The best order of 7 unequal ions in a linear harmonic trap

7 classical particles move on the x axis: 4 of kind A (charge q = 1, trap energy 0.5x²), 1 of kind B (charge q = 2, trap energy x²), 1 of kind C (charge q = 4, trap energy 2x²) and 1 of kind D (charge q = 6, trap energy 3x²). A pair at distance r adds qq′/r. Find the order in the ground state, and enclose its energy E₀.

Bounds, including the cost of other orders, are rounded outwards (lower ones down, upper ones up), and the closest rival's energy down and its slack up. Percentages come from the printed bounds.

Clusters first. Write each trap energy as kx²/2. The k total 16, so Lagrange's identity bounds the trap energy below by Σ_pairs kk′r²/32, and each pair can be minimized alone.
pair | number | energy | best r | minimum
AA | 6 | (1/32)r² + 1/r | 2.52 | 0.5953
AB | 4 | (1/16)r² + 2/r | 2.52 | 1.1906
AC | 4 | (1/8)r² + 4/r | 2.52 | 2.3811
AD | 4 | (3/16)r² + 6/r | 2.52 | 3.5717
BC | 1 | (1/4)r² + 8/r | 2.52 | 4.7622
BD | 1 | (3/8)r² + 12/r | 2.52 | 7.1433
CD | 1 | (3/4)r² + 24/r | 2.52 | 14.2866
So E₀ ≥ 58.33. The sum of a triple's three such pair energies has the minimum (certified as below) AAA 1.992 (×4), ABA 3.245 (×6), ACA 5.676 (×6), ADA 8.079 (×6), ACB 8.918 (×4), ADB 12.544 (×4), ADC 21.386 (×4), BDC 28.351 (×1). Each pair lies in 5 triples, and dividing the total by 5 gives E₀ ≥ 61.94. The 35 clusters of 4, divided by 10, give 65.62. The 21 clusters of 5, divided by 10, give 68.51.

In a fixed order each pair energy is convex in x′ − x, so it lies above its tangent at trial positions, a constant force qq′/r². The particles then decouple. With G the net force on one from the others, minimizing kx²/2 − Gx gives E ≥ E_trial − Σ (kx − G)²/(2k) for that whole order. Take AABDCAA at −3.35, −2.58, −1.73, −0.31, 1.37, 2.5, 3.29. For each later particle, a row gives the distance, the pair energy and the force on that particle.
A₁ | 0.77, 1.2987, 1.687 | 1.62, 1.2346, 0.762 | 3.04, 1.9737, 0.649 | 4.72, 0.8475, 0.18 | 5.85, 0.1709, 0.029 | 6.64, 0.1506, 0.023
A₂ | 0.85, 2.3529, 2.768 | 2.27, 2.6432, 1.164 | 3.95, 1.0127, 0.256 | 5.08, 0.1969, 0.039 | 5.87, 0.1704, 0.029
B₃ | 1.42, 8.4507, 5.951 | 3.1, 2.5806, 0.832 | 4.23, 0.4728, 0.112 | 5.02, 0.3984, 0.079
D₄ | 1.68, 14.2857, 8.503 | 2.81, 2.1352, 0.76 | 3.6, 1.6667, 0.463
C₅ | 1.13, 3.5398, 3.133 | 1.92, 2.0833, 1.085
A₆ | 0.79, 1.2658, 1.602
particle | G | kx | slack
A₁ | −3.33 | −3.35 | 0.00020
A₂ | −2.569 | −2.58 | 6.1×10⁻⁵
B₃ | −3.444 | −3.46 | 6.4×10⁻⁵
D₄ | −1.962 | −1.86 | 0.00087
C₅ | 5.553 | 5.48 | 0.00067
A₆ | 2.471 | 2.5 | 0.00042
A₇ | 3.281 | 3.29 | 4.1×10⁻⁵
The rows' pair energies sum to 5.676 + 6.3761 + 11.9025 + 18.0876 + 5.6231 + 1.2658, and the trap adds 24.5115. The minimum for AABDCAA is therefore in [73.4402, 73.4426].

trial for AABDCAA | lower | upper | gap/E₀
equal spacing 1.1 from −3.4, matched to the equilibrium | 30 | 79 | 67%
equilibrium rounded to 0.1 | 73.01 | 73.48 | 0.64%
equilibrium rounded to 0.01 | 73.4402 | 73.4426 | 0.0033%
equilibrium rounded to 0.001 | 73.442239 | 73.442271 | 4.4×10⁻⁵%
Measured from the final upper bound, the cluster bounds leave 21%, 16%, 11% and 6.7%.

The closest rival, AAADCBA, taken at −3.34, −2.57, −1.9, −0.67, 1, 2.27, 3.27, has the unbalanced forces 0.031, −0.062, 0.016, 0.109, −0.129, 0.072, −0.018, so it can't go below its energy less its slack, 73.5238 − 0.0071 = 73.5167. Certifying all 105 orders (up to reflection) at their equilibria, in interval arithmetic, took 0.2 s. The table has the lowest 14 and the highest two.
rank | order | spacings | E, at least
1 | AABDCAA | 0.77, 0.85, 1.42, 1.68, 1.13, 0.79 | 73.442266
2 | AAADCBA | 0.76, 0.67, 1.23, 1.66, 1.28, 1.00 | 73.5232
3 | AACDABA | 0.79, 1.12, 1.68, 1.19, 0.82, 0.98 | 73.5348
4 | AAACDBA | 0.75, 0.66, 1.02, 1.66, 1.50, 1.01 | 73.588
5 | AACADBA | 0.78, 1.11, 0.99, 1.16, 1.50, 1.01 | 73.702
6 | AABCDAA | 0.76, 0.83, 1.20, 1.66, 1.35, 0.81 | 73.704
7 | AAADCAB | 0.76, 0.67, 1.23, 1.66, 1.05, 0.88 | 73.796
8 | AABDACA | 0.77, 0.85, 1.41, 1.17, 1.02, 1.30 | 73.813
9 | AAACDAB | 0.75, 0.66, 1.02, 1.66, 1.26, 0.91 | 73.829
10 | AADCABA | 0.81, 1.35, 1.65, 0.99, 0.79, 0.97 | 73.830
11 | AADACBA | 0.81, 1.34, 1.15, 0.98, 1.26, 0.99 | 73.864
12 | AACBDAA | 0.78, 1.11, 1.17, 1.35, 1.34, 0.81 | 73.867
13 | AACDAAB | 0.79, 1.12, 1.68, 1.17, 0.62, 0.85 | 73.869
14 | ABADACA | 0.98, 0.81, 1.19, 1.17, 1.02, 1.30 | 73.907
104 | CAAAABD | 0.95, 0.52, 0.50, 0.50, 0.66, 1.32 | 78.41
105 | CBAAAAD | 1.17, 0.66, 0.50, 0.49, 0.52, 1.09 | 78.43
The first equilibrium's energy is at most 73.442267. So 73.442266 ≤ E₀ ≤ 73.442267, and the ground state is AABDCAA. Any inequivalent order costs at least 0.080 more, about 0.11% of E₀.